Cutting dibenz[a,j]anthracene into fragments: lower bounds in the extended Hubbard model

The molecule is C₂₂H₁₄, with the SMILES c1ccc2c(c1)ccc1cc3ccc4ccccc4c3cc12. Its 22 carbons, numbered in that order, have one π orbital each, and the 26 bonds are 1–2–3–4–5–6, 7–8–…–22, 1–6, 4–22, 5–7, 9–22, 11–20 and 14–19. The Hamiltonian is H = −t Σ hᵢⱼ + U Σ nᵢ↑nᵢ↓ + V Σ (nᵢ − 1)(nⱼ − 1), where hᵢⱼ = Σσ (c†ᵢσ cⱼσ + h.c.) hops along a bond. Here t = 1, U = 4 and V = 1 on the bonds, so energies are in units of t.

We bound E₀, the lowest energy of this finite lattice model with 22 π electrons, using interacting pieces of at most six atoms.

Bounds are rounded outwards (lower ones down, upper ones up). Gaps and percentages come from the printed numbers.

From above, the best determinant found, which breaks spin symmetry with |n↑ − n↓| up to 0.66, gives −14.738 and a matrix-product state of bond dimension 300 gives E₀ ≤ −17.163, with a hopping energy of −27.2. For a lower bound, put xᵢ = nᵢ − 1 and qᵢ = xᵢ²/2. Since Σxᵢ = 0, the on-site terms equal 4Σqᵢ. If H is cut into pieces, E₀ is at least the sum of their lowest eigenvalues, each taken over all electron numbers N and spins S (Anderson's bound).

Start with the stars (an atom and its neighbours). Each term is shared equally among those of the 22 pieces that contain it. Like pieces share a row.

piece | how many | N, S | energy ≥
−(1/2)(h₁₂ + h₂₃) + (4/3)(q₁ + q₂ + q₃) + (1/2)(x₁x₂ + x₂x₃) | 4 | 3, 1/2 | −0.9554
−(1/2)(h₁₆ + h₅₆) + (4/3)(q₁ + q₆) + q₅ + (1/2)(x₁x₆ + x₅x₆) | 8 | 3, 1/2 | −0.9948
−(1/2)(h₃₄ + h₄₅ + h₄,₂₂) + (4/3)q₃ + q₄ + q₅ + q₂₂ + (1/2)(x₃x₄ + x₄x₅ + x₄x₂₂) | 4 | 4, 1 | −1.3446
−(1/2)(h₄₅ + h₅₆ + h₅₇) + q₄ + q₅ + (4/3)(q₆ + q₇) + (1/2)(x₄x₅ + x₅x₆ + x₅x₇) | 4 | 4, 1 | −1.3126
−(1/2)(h₉,₁₀ + h₁₀,₁₁) + q₉ + q₁₁ + (4/3)q₁₀ + (1/2)(x₉x₁₀ + x₁₀x₁₁) | 2 | 3, 1/2 | −1.0324

So E₀ ≥ −4×0.9554 − 8×0.9948 − 4×1.3446 − 4×1.3126 − 2×1.0324 = −24.4736. The pieces' ground states disagree: ⟨h₃₄⟩ is 1.02 in {3, 4, 5, 22} but 1.42 in {2, 3, 4} (the symmetry-averaged trial state has 1.03), and ⟨q₄⟩ is 0.105 in {4, 9, 21, 22} but 0.220 in {3, 4, 5, 22} (the trial state has 0.164). Moving a little of a term to the piece where it contributes the higher energy raises the sum.

The next table tunes the shares, then adds a free-electron piece that spans the whole graph (its minimum is −Σ|one-electron levels|), and then lets overlapping pieces trade terms Sᵢ·Sⱼ, xᵢxⱼ and longer hops that cancel in the sum.

pieces | how many | atoms in each | equal | tuned | free piece | trades | gap/hopping energy | seconds
bonds | 26 | 2 | −43.87 | −43.78 | −28.51 | −28.51 | 42% | 1.0
stars | 22 | 3–4 | −24.48 | −20.83 | −20.83 | −20.78 | 13% | 1.9
connected triples | 38 | 3 | −27.55 | −24.48 | −22.92 | −22.84 | 21% | 2.9
hexagons | 5 | 6 | −22.51 | −22.28 | −21.22 | −21.03 | 14% | 4.3
connected sets of four | 64 | 4 | −27.44 | −20.52 | −20.52 | −19.62 | 9.0% | 19
bonds with all their neighbours | 26 | 4–6 | −24.12 | −20.07 | −20.07 | −18.91 | 6.4% | 27

For the bonds with all their neighbours, the three steps remove 58%, 0% and 17% of the equal shares' gap. The stars end above the hexagons, although the latter have up to six atoms.

Here is a whole certificate on the stars, with the shares from the column “tuned” rounded. Copies are images under the twofold symmetry of H. A piece's slack is its mean in the symmetry-averaged trial state less its bound.

piece | copies | N, S | energy ≥ | slack
−0.5h₁₂ − 0.6h₂₃ + 3.7q₂ + 0.5q₃ + 0.6(x₁x₂ + x₂x₃) | 2 | 3, 1/2 | −0.979 | 0.142
−0.5h₁₂ − 0.6h₁₆ + 3.7q₁ − 0.1q₂ + 0.7q₆ + 0.4x₁x₂ + 0.6x₁x₆ | 2 | 2, 0 or 4, 0 | −0.938 | 0.136
−0.4h₁₆ − 0.3h₅₆ + 0.3q₁ + 2.9q₆ + 0.4(x₁x₆ + x₅x₆) | 2 | 2, 0 or 4, 0 | −0.562 | 0.112
−0.4(h₂₃ + h₃₄) + 0.4q₂ + 3.1q₃ + 0.4(x₂x₃ + x₃x₄) | 2 | 3, 1/2 | −0.640 | 0.128
−0.6h₃₄ − 0.5(h₄₅ + h₄,₂₂) + 0.4q₃ + 3.9q₄ + 0.1(q₅ + q₂₂) + 0.6x₃x₄ + 0.5(x₄x₅ + x₄x₂₂) | 2 | 4, 1 | −1.203 | 0.232
−0.5h₄₅ − 0.7h₅₆ − 0.6h₅₇ + 4q₅ + 0.4q₆ + 0.2q₇ + 0.5x₄x₅ + 0.6(x₅x₆ + x₅x₇) | 2 | 2, 0 or 6, 0 | −1.439 | 0.272
−0.5(h₄,₂₂ + h₉,₂₂) − 0.6h₂₁,₂₂ + 0.1(q₄ + q₉) + 0.5q₂₁ + 3.8q₂₂ + 0.5(x₄x₂₂ + x₉x₂₂) + 0.6x₂₁x₂₂ | 2 | 4, 1 | −1.206 | 0.226
−0.4h₅₇ − 0.5h₇₈ − 0.1q₅ + 3.2q₇ + 0.7q₈ + 0.4x₅x₇ + 0.5x₇x₈ | 2 | 2, 0 or 4, 0 | −0.745 | 0.125
−0.5h₇₈ − 0.4h₈₉ + 0.6q₇ + 3.1q₈ − 0.1q₉ + 0.5x₇x₈ + 0.4x₈x₉ | 2 | 2, 0 or 4, 0 | −0.778 | 0.131
−0.6h₈₉ − 0.7h₉,₁₀ − 0.5h₉,₂₂ + 0.2q₈ + 3.9q₉ + 0.8q₁₀ + 0.6(x₈x₉ + x₉x₁₀) + 0.5x₉x₂₂ | 2 | 3, 1/2 or 5, 1/2 | −1.398 | 0.255
−0.3(h₉,₁₀ + h₁₀,₁₁) + 0.1(q₉ + q₁₁) + 2.4q₁₀ + 0.4(x₉x₁₀ + x₁₀x₁₁) | 1 | 2, 0 or 4, 0 | −0.511 | 0.130
−0.4(h₂₀,₂₁ + h₂₁,₂₂) + 0.1(q₂₀ + q₂₂) + 3q₂₁ + 0.4(x₂₀x₂₁ + x₂₁x₂₂) | 1 | 3, 1/2 | −0.678 | 0.157

So E₀ ≥ −2×0.979 − 2×0.938 − 2×0.562 − 2×0.640 − 2×1.203 − 2×1.439 − 2×1.206 − 2×0.745 − 2×0.778 − 2×1.398 − 0.511 − 0.678 = −20.965. The slacks of all copies add up to 3.805, which is this certificate's gap up to rounding, and 14% of that lies in the piece on {4, 5, 6, 7} and its image. The best entry in the table of all the cuts gives −18.91 ≤ E₀ ≤ −17.163.